Building the Kantorovich potential of four electrons on 10 sites of a square lattice

A finite lattice model has four electrons, at most one per site. The sites are A (0,0), B (1,0), C (2,0), D (3,0), E (1,1), F (2,1), G (3,1), H (1,2), J (2,2), K (3,2):

  A B C D
    E F G
    H J K

The Coulomb pair energy 120/r is rounded to w = 120, 85, 60, 54, 42, 40, 38, 33 at squared distances r² = 1, 2, 4, 5, 8, 9, 10, 13. The mean occupations are ρ = A 0.6, B 0.2, C 0.4, D 0.5, E 0.3, F 0.2, G 0.6, H 0.5, J 0.1, K 0.6. A plan is a mixture of configurations (lists of occupied sites) with these means, and V is the least mean repulsion of any plan. No quantum state with these occupations has less.

The pair energies are
    B   C   D   E   F   G   H   J   K
A 120  60  40  85  54  38  54  42  33
B     120  60 120  85  54  60  54  42
C         120  85 120  85  54  60  54
D              54  85 120  42  54  60
E                 120  60 120  85  54
F                     120  85 120  85
G                          54  85 120
H                             120  60
J                                 120

Given any potential u on the sites, call a configuration's repulsion minus its sum of u its net energy. If c is the lowest of the 210 net energies, averaging gives V ≥ c + Σ u_i ρ_i. Start from the Hartree potential Σ_{j≠i} w_ij ρ_j, rounded: u = A 178, B 296, C 286, D 252, E 297, F 353, G 277, H 220, J 320, K 227. The lowest is BDFJ, with c = 458 − 296 − 252 − 353 − 320 = −763, so V ≥ −763 + 1010.5 = 247.5.

If every lowest configuration has at most k electrons in a set S, but ρ(S) > k, raising u on S by δ gains δ(ρ(S) − k), until a fuller configuration ties. Each step scans many sets for an S with a large gain. It lists the configurations that are lowest, then one that ties with them soonest and its present net energy.
1. S = ADGHK has ρ = 2.8 but gets 1 from BDFJ. BDGJ has 2 there, at 427 − 296 − 252 − 277 − 320 = −718, so δ = 45. Now u = (223, 296, 286, 297, 297, 353, 322, 265, 320, 272), c = −808, V ≥ 328.5.
2. S = AEGK has ρ = 2.1 but gets at most 1 from BDFJ, BDGJ. ADFK has 2 there, at 357 − 223 − 297 − 353 − 272 = −788, so δ = 20. Now u = (243, 296, 286, 297, 317, 353, 342, 265, 320, 292), c = −828, V ≥ 350.5.
3. S = CEFGHK has ρ = 2.6 but gets at most 2 from ADFK, BDGJ. BGHK has 3 there, at 390 − 296 − 342 − 265 − 292 = −805, so δ = 23. Now u = (243, 296, 309, 297, 340, 376, 365, 288, 320, 315), c = −874, V ≥ 364.3.
4. S = ACDGH has ρ = 2.6 but gets 2 from ADFK, BGHK, CEGJ. ACGH has 4 there, at 345 − 243 − 309 − 365 − 288 = −860, so δ = 14/2 = 7. Now u = (250, 296, 316, 304, 340, 376, 372, 295, 320, 315), c = −888, V ≥ 368.5.
5. S = DG has ρ = 1.1 but gets 1 from ACGH, ACGJ, ADFK, AFGH, BGHK, CEGJ. DEGJ has 2 there, at 458 − 304 − 340 − 372 − 320 = −878, so δ = 10. Now u = (250, 296, 316, 314, 340, 376, 382, 295, 320, 315), c = −898, V ≥ 369.5.
6. S = CDEHK has ρ = 2.3 but gets at most 2 from ACGH, ACGJ, ADFK, AFGH, BGHK, CEGJ, DEGJ. BDHK has 3 there, at 324 − 296 − 314 − 295 − 315 = −896, so δ = 2. Now u = (250, 296, 318, 316, 342, 376, 382, 297, 320, 317), c = −902, V ≥ 370.1.
7. S = ABCDEGK has ρ = 3.2 but gets 3 from ACGH, ADFK, BDHK, BGHK, CEGJ, DEGJ. AEGK has 4 there, at 390 − 250 − 342 − 382 − 317 = −901, so δ = 1. Now u = (251, 297, 319, 317, 343, 376, 383, 297, 320, 318), c = −905, V ≥ 370.3.

The lowest configurations can now be mixed into ρ, and such a plan attains the bound:
probability | configuration | repulsion | sum of u
0.3 | ACGH | 60 + 38 + 54 + 85 + 54 + 54 = 345 | 1250
0.2 | ADFK | 40 + 54 + 33 + 85 + 60 + 85 = 357 | 1262
0.2 | BDHK | 60 + 60 + 42 + 42 + 60 + 60 = 324 | 1229
0.1 | AEGK | 85 + 38 + 33 + 60 + 54 + 120 = 390 | 1295
0.1 | CEGK | 85 + 85 + 54 + 60 + 54 + 120 = 458 | 1363
0.1 | DEGJ | 54 + 120 + 54 + 60 + 85 + 85 = 458 | 1363
Hence V = 0.3·345 + 0.2·357 + 0.2·324 + 0.1·390 + 0.1·458 + 0.1·458 = 370.3, which is 134.99 below the mean field, Σ_{i<j} w_ij ρ_i ρ_j = 505.29. Relative to that 134.99, the gap was 91% initially, 15% after step 2, 1.3% after step 4 and 0.15% after step 6.